An electron in a layer with a Coulomb-like wall potential and an electric field: local-energy bounds

In effective atomic units, H = −½ d²/dz² + 1/z + 0.25z acts in the 1D continuum region 0 < z < 3, with ψ = 0 on both walls. The electric force is 0.25, towards the left wall. Bound E, the lowest level, from both sides.

Bounds, including intermediate ones, are rounded outwards (lower ones down, upper ones up). Gaps and shortfalls come from the printed numbers.

Since 1/z + 0.25z ≥ 1, and the lowest level without it is at least 0.5483, E ≥ 1.548.

Put z = 3x and write ψ = f(x). On 0 < x < 1,
  Hf = [−2x f″ + (12 + 27x²)f]/(36x).
The boundary conditions are f(0) = 0 and f(1) = 0. If f > 0 inside, E lies between the extremes of the local energy e = Hf/f (Barta). For e to stay finite, f needs f″(0) = 6f′(0) and f″(1) = 0.

Degree 4 allows:
  f = x(1 − x)(1 + 4x − 3x²) = x + 3x² − 7x³ + 3x⁴,
  f′ = 1 + 6x − 21x² + 12x³,
  f″ = 6 − 42x + 36x²,
  36x·Hf = 120x² − 129x³ + 117x⁴ − 189x⁵ + 81x⁶,
  e = (40 − 3x + 36x² − 27x³)/(12 + 48x − 36x²).
Expand both polynomials in x^j(1 − x)^(3 − j):
j | numerator | denominator | ratio
0 | 40 | 12 | 3.33
1 | 117 | 84 | 1.39
2 | 150 | 96 | 1.56
3 | 46 | 24 | 1.92
The denominators are positive, so f has no other zero and e is a weighted mean of the ratios. Rows 1 and 0, rounded outwards, prove 1.39 ≤ E ≤ 3.34.

Degree 8 does better:
  f = x(1 − x)(2 + 8x + 4x² − 11x³ − 5x⁴ + 10x⁵ − 3x⁶) = 2x + 6x² − 4x³ − 15x⁴ + 6x⁵ + 15x⁶ − 13x⁷ + 3x⁸,
  f′ = 2 + 12x − 12x² − 60x³ + 30x⁴ + 90x⁵ − 91x⁶ + 24x⁷,
  f″ = 12 − 24x − 180x² + 120x³ + 450x⁴ − 546x⁵ + 168x⁶,
  36x·Hf = 120x² + 366x³ − 258x⁴ − 936x⁵ + 867x⁶ − 330x⁷ + 441x⁸ − 351x⁹ + 81x¹⁰,
  e = (40 + 162x + 76x² − 236x³ + 53x⁴ − 57x⁵ + 90x⁶ − 27x⁷)/(24 + 96x + 48x² − 132x³ − 60x⁴ + 120x⁵ − 36x⁶).
Expand both polynomials in x^j(1 − x)^(7 − j):
j | numerator | denominator | ratio
0 | 40 | 24 | 1.6667
1 | 442 | 264 | 1.6742
2 | 1888 | 1128 | 1.6738
3 | 3974 | 2388 | 1.6642
4 | 4509 | 2652 | 1.7002
5 | 2716 | 1572 | 1.7277
6 | 823 | 480 | 1.7146
7 | 101 | 60 | 1.6833
Rows 3 and 5, rounded outwards, prove 1.6641 ≤ E ≤ 1.7278. Subdivision sharpens that to 1.6666 ≤ E ≤ 1.7098, with e least at x = 0.

The next level is Δ ≈ 1.86 higher. Polynomials fitted to flatten e about a numerical solution's energy, checked exactly, give:
degree | lower | upper | gap/Δ | seconds
6 | 1.659 | 1.731 | 0.039 | 0.009
8 | 1.6921 | 1.6967 | 0.0025 | 0.01
10 | 1.69425 | 1.69451 | 1.4e-4 | 0.02
12 | 1.6943797 | 1.6943863 | 3.5e-6 | 0.02
15 | 1.694383005 | 1.694383017 | 6.5e-9 | 0.03

At E ≈ 1.694 the eigenfunction's series begins x + 3x² − 2.08x³ − 7.54x⁴ + 2.94x⁵, and f/2 begins x + 3x² − 2x³ − 7.5x⁴ + 3x⁵. The printed f of degree 8 has ⟨z⟩ ≈ 1.630, against 1.624 for the eigenfunction (both uncertified). Its bounds are 0.023 Δ apart, while its mean energy is only 3.7e-5 Δ above E (from unrounded values). The comparison bound falls short of the best upper bound by 0.079 Δ (potential's minimum).

The lowest level of H + gz is concave in g, with slope ⟨z⟩. Local-energy bounds put it above 1.710609 at g = 0.01, above 1.678128 at g = −0.01 and below 1.694384 at g = 0. The two chords give 1.6225 ≤ ⟨z⟩ ≤ 1.6256.